A bound from hypervirial identities for a quadratic-plus-quartic potential on the line

(a) A particle on the line has H = −d²/dx² + V with V = x⁴ − 2x² (ħ²/2m = 1). E₀ is its lowest energy. Bound E₀ from below using only the relations between the moments of an eigenstate.
(b) As in (a), with V = 2x⁴ − 2x².

Bounds are rounded outwards (lower ones down, upper ones up). Gaps and percentages come from the rounded numbers as printed.

(a) The ground state has no node, so work among even states. By symmetry all formulas are written for x > 0.

In an eigenstate the commutator of H with xⁿ⁺¹ d/dx averages to zero. Eliminating ψ′² by the equation of motion leaves E⟨xⁿ⟩ = ⟨xⁿV + xⁿ⁺¹V′/(2n + 2)⟩ − (n(n − 1)/4)⟨xⁿ⁻²⟩. A combination of these reads E⟨w⟩ = ⟨wU⟩, and if its weight w(x) is positive then E ≥ inf U.

Here
  n = 0: E = ⟨3x⁴ − 4x²⟩
  n = 2: E⟨x²⟩ = ⟨5x⁶/3 − 8x⁴/3 − 1/2⟩
  n = 4: E⟨x⁴⟩ = ⟨7x⁸/5 − 12x⁶/5 − 3x²⟩
  n = 6: E⟨x⁶⟩ = ⟨9x¹⁰/7 − 16x⁸/7 − 15x⁴/2⟩
The weight w = x⁶ − 4x⁴ + 3x² + 3 = x²(x² − 5/2)² + (x² − 13/8)² + 23/64 gives wU = 9x¹⁰/7 − 276x⁸/35 + 73x⁶/5 − 13x⁴/2 − 3/2, and
  (x⁶ − 4x⁴ + 3x² + 3)(U + 13/25) = 9x¹⁰/7 − 276x⁸/35 + 378x⁶/25 − 429x⁴/50 + 39x²/25 + 3/50 = x²(x² − 2/5)²[(9/7)(x² − 8/3)² + 2/7] + 3x⁴/50 + 9x²/175 + 3/50 ≥ 0
so E₀ ≥ −13/25 = −0.52.

Upper bound. The mean energy of any trial state is at least E₀. The state ψ = e^(−ax²/2) has ⟨xⁿ⁺²⟩/⟨xⁿ⟩ = (n + 1)/(2a), and kinetic energy a/2. So ⟨H⟩ = a/2 + 3/(4a²) − 1/a, which has a minimum near a = 1.00, and a = 1 gives E₀ ≤ 1/2 + 3/4 − 1 = 1/4 = 0.25.

A more flexible state does better. Take ψ = (1 + x²)φ with φ = e^(−7x²/8), so that ψ′/φ = x/4 − 7x³/4. Averaging over the normalized φ², ⟨xⁿ⁺²⟩/⟨xⁿ⟩ = 2(n + 1)/7, so ⟨x²⟩ = 2/7, ⟨x⁴⟩ = 12/49, ⟨x⁶⟩ = 120/343 and ⟨x⁸⟩ = 240/343. Then
  norm = ⟨x⁴ + 2x² + 1⟩ = 12/49 + 4/7 + 1 = 89/49
  kinetic = ⟨49x⁶/16 − 7x⁴/8 + x²/16⟩ = 15/14 − 3/14 + 1/56 = 7/8
  potential = ⟨x⁸ − 3x⁴ − 2x²⟩ = 240/343 − 36/49 − 4/7 = −208/343
and E₀ ≤ (7/8 − 208/343)/(89/49) = 737/4984 < 0.148.

So −0.520 ≤ E₀ ≤ 0.148, a gap of 59% of the zero-point energy (1.14). Numerically (uncertified) E₀ ≈ 0.1378. On the same scale the lower bound misses it by 58%, and the upper bounds 0.250 and 0.148 by 9.8% and 0.89%.

(b) Here
  n = 0: E = ⟨6x⁴ − 4x²⟩
  n = 2: E⟨x²⟩ = ⟨10x⁶/3 − 8x⁴/3 − 1/2⟩
  n = 4: E⟨x⁴⟩ = ⟨14x⁸/5 − 12x⁶/5 − 3x²⟩
  n = 6: E⟨x⁶⟩ = ⟨18x¹⁰/7 − 16x⁸/7 − 15x⁴/2⟩
The weight w = x⁶ − 2x⁴ − 4x²/5 + 12/5 = x²(x² − 3/2)² + (x² − 61/40)² + 119/1600 gives wU = 18x¹⁰/7 − 276x⁸/35 + 32x⁶/15 + 271x⁴/30 − 18x²/5 + 2/5, and
  (5x⁶ − 10x⁴ − 4x² + 12)U = 90x¹⁰/7 − 276x⁸/7 + 32x⁶/3 + 271x⁴/6 − 18x² + 2 = (x² − 1/5)²[(90/7)x²(x² − 2)² + (120/7)(x² − 2887/1800)² + 191651/189000] + 493x²/2625 + 733/3750 ≥ 0
so E₀ ≥ 0.

Upper bound. The state ψ = e^(−ax²/2) has ⟨xⁿ⁺²⟩/⟨xⁿ⟩ = (n + 1)/(2a), and kinetic energy a/2. So ⟨H⟩ = a/2 + 3/(2a²) − 1/a, which has a minimum near a = 1.46, and a = 3/2 gives E₀ ≤ 3/4 + 2/3 − 2/3 = 3/4 = 0.75.

A more flexible state does better. Take ψ = (1 + x²)φ with φ = e^(−5x²/4), so that ψ′/φ = −5x³/2 − x/2. Averaging over the normalized φ², ⟨xⁿ⁺²⟩/⟨xⁿ⟩ = (n + 1)/5, so ⟨x²⟩ = 1/5, ⟨x⁴⟩ = 3/25, ⟨x⁶⟩ = 3/25 and ⟨x⁸⟩ = 21/125. Then
  norm = ⟨x⁴ + 2x² + 1⟩ = 3/25 + 2/5 + 1 = 38/25
  kinetic = ⟨25x⁶/4 + 5x⁴/2 + x²/4⟩ = 3/4 + 3/10 + 1/20 = 11/10
  potential = ⟨2x⁸ + 2x⁶ − 2x⁴ − 2x²⟩ = 42/125 + 6/25 − 6/25 − 2/5 = −8/125
and E₀ ≤ (11/10 − 8/125)/(38/25) = 259/380 < 0.682.

So 0.000 ≤ E₀ ≤ 0.682, a gap of 58% of the zero-point energy (1.18). Numerically (uncertified) E₀ ≈ 0.6759. On the same scale the lower bound misses it by 57%, and the upper bounds 0.750 and 0.682 by 6.3% and 0.52%.